Weighted Anderson clusters for a spin-(½, 1, ½, 3/2) Heisenberg strip with four sites, one square and two pentagons per cell

Each cell n ∈ ℤ has spins aₙ, bₙ, cₙ and dₙ of lengths ½, 1, ½ and 3/2 (ħ = 1), and

H = Σₙ [−aₙ·bₙ − aₙ·dₙ + 0.75 bₙ·cₙ − bₙ·aₙ₊₁ − cₙ·dₙ − dₙ·bₙ₊₁].

Bound the ground-state energy per cell, e, by sharing each coupling among its copies in a finite cluster, equally and then optimally.

Gaps come from the printed, rounded bounds.

If the translates of K add up to H, then e is at least K's lowest level. All bounds are verified and rounded outwards. On the consecutive sites a₁, b₁, c₁, d₁, a₂, b₂ (written a₁…b₂), equal shares give

K = −(1/2) (a₁·b₁ + a₂·b₂) − a₁·d₁ + (3/4) b₁·c₁ − b₁·a₂ − c₁·d₁ − d₁·b₂.

The lowest sectors of K begin at −3.538 for total spin 2 (18 multiplets), −3.759 for 3 (12), −3.9395 for 4 (5) and −3.625 for 5 (1). So e ≥ −3.940.

The lowest multiplet has ⟨a₁·b₁⟩ = 0.25 and ⟨a₂·b₂⟩ = 0.38. To first order, moving part of a negative coupling to a copy with a lower mean raises the level. Optimizing and rounding gives

K = −0.75 a₁·b₁ − 0.25 a₂·b₂ − a₁·d₁ + 0.75 b₁·c₁ − b₁·a₂ − c₁·d₁ − d₁·b₂.

The lowest sectors of K begin at −3.602 for total spin 2, −3.776 for 3, −3.9193 for 4 and −3.625 for 5. So e ≥ −3.920.

Matrix-product states of bond dimension χ give e ≤ −3.765 (χ = 2), −3.777 (χ = 4), −3.781 (χ = 8) and −3.782 (χ = 32 to 48). For 8 of the 14 clusters tried, picked by their results, the table has the lower bound with equal shares, that level's total spin, and the bound with optimized shares. A gap is the distance to −3.782 as a fraction of |e| ≈ 3.782.

cluster | spins | states | equal shares | total spin | gap | optimized | gap | time
d₁…a₃ | 6 | 384 | −3.864 | 9/2 | 2.2% | −3.864 | 2.2% | 0.01 s
a₁…c₂ | 7 | 576 | −4.070 | 9/2 | 7.6% | −3.919 | 3.6% | 0.05 s
c₁…a₃ | 7 | 768 | −4.029 | 5 | 6.5% | −3.864 | 2.2% | 0.03 s
b₁…d₂ | 7 | 1152 | −3.847 | 9/2 | 1.7% | −3.826 | 1.2% | 0.08 s
d₁…b₃ | 7 | 1152 | −3.861 | 11/2 | 2.1% | −3.843 | 1.6% | 0.07 s
b₁…a₃ | 8 | 2304 | −3.891 | 5 | 2.9% | −3.824 | 1.1% | 0.2 s
a₁…a₃ | 9 | 4608 | −3.848 | 11/2 | 1.7% | −3.823 | 1.1% | 0.4 s
d₁…a₄ | 10 | 18432 | −3.834 | 6 | 1.4% | −3.812 | 0.79% | 2 s

So −3.812 ≤ e ≤ −3.782. The lower bound comes from the row d₁…a₄, whose shares are listed below. Optimized, b₁…d₂ already beats the −3.834 of ten spins with equal shares. The cluster a₁…c₂, which cuts b₀·a₁, d₀·b₁ on the left and a₂·d₂, b₂·a₃, c₂·d₂ on the right, leaves an optimized gap of 0.137, which is 3.1 times the 0.044 of b₁…d₂, which cuts a₁·b₁, a₁·d₁, d₀·b₁ on the left and b₂·a₃, d₂·b₃ on the right. On b₁…a₃ optimizing gains 0.067. With the rest kept equal, reweighting bₙ·cₙ alone recovers 41% of the unrounded gain; bₙ·aₙ₊₁ and cₙ·dₙ alone, 67% (separate gains need not add up).

On d₁…a₄, the rounded shares below, listed from left to right, prove e ≥ −3.812. At the optimum, some state of the lowest level gives all copies of a term one mean. The means are uncertified.

term | copies' means at equal shares | new shares | common mean at the optimum | trial state
aₙ·bₙ | 0.33, 0.20 | −0.12, −0.88 | 0.330 | 0.286
aₙ·dₙ | 0.65, 0.63 | −0.19, −0.81 | 0.693 | 0.689
bₙ·cₙ | −0.43, −0.56 | 0.33, 0.42 | −0.362 | −0.376
bₙ·aₙ₊₁ | 0.48, 0.50 | −0.92, −0.08 | 0.475 | 0.469
cₙ·dₙ | 0.56, 0.62 | −0.44, −0.56 | 0.559 | 0.578
dₙ·bₙ₊₁ | 1.49, 1.47 | −0.24, −0.76 | 1.483 | 1.477

With coupling J on aₙ·bₙ, aₙ·dₙ, bₙ·aₙ₊₁, cₙ·dₙ and dₙ·bₙ₊₁, the cluster a₁…b₂ has these rounded best shares. The upper bounds use χ ≤ 16.

J | equal-share bound | shares of aₙ·bₙ | e ≥ | e ≤
−0.25 | −1.478 | −0.22, −0.03 | −1.463 | −1.384
−0.5 | −2.264 | −0.48, −0.02 | −2.237 | −2.126
−1.5 | −5.679 | −1, −0.5 | −5.665 | −5.629
−2 | −7.625 | −1, −1 | −7.625 | −7.624999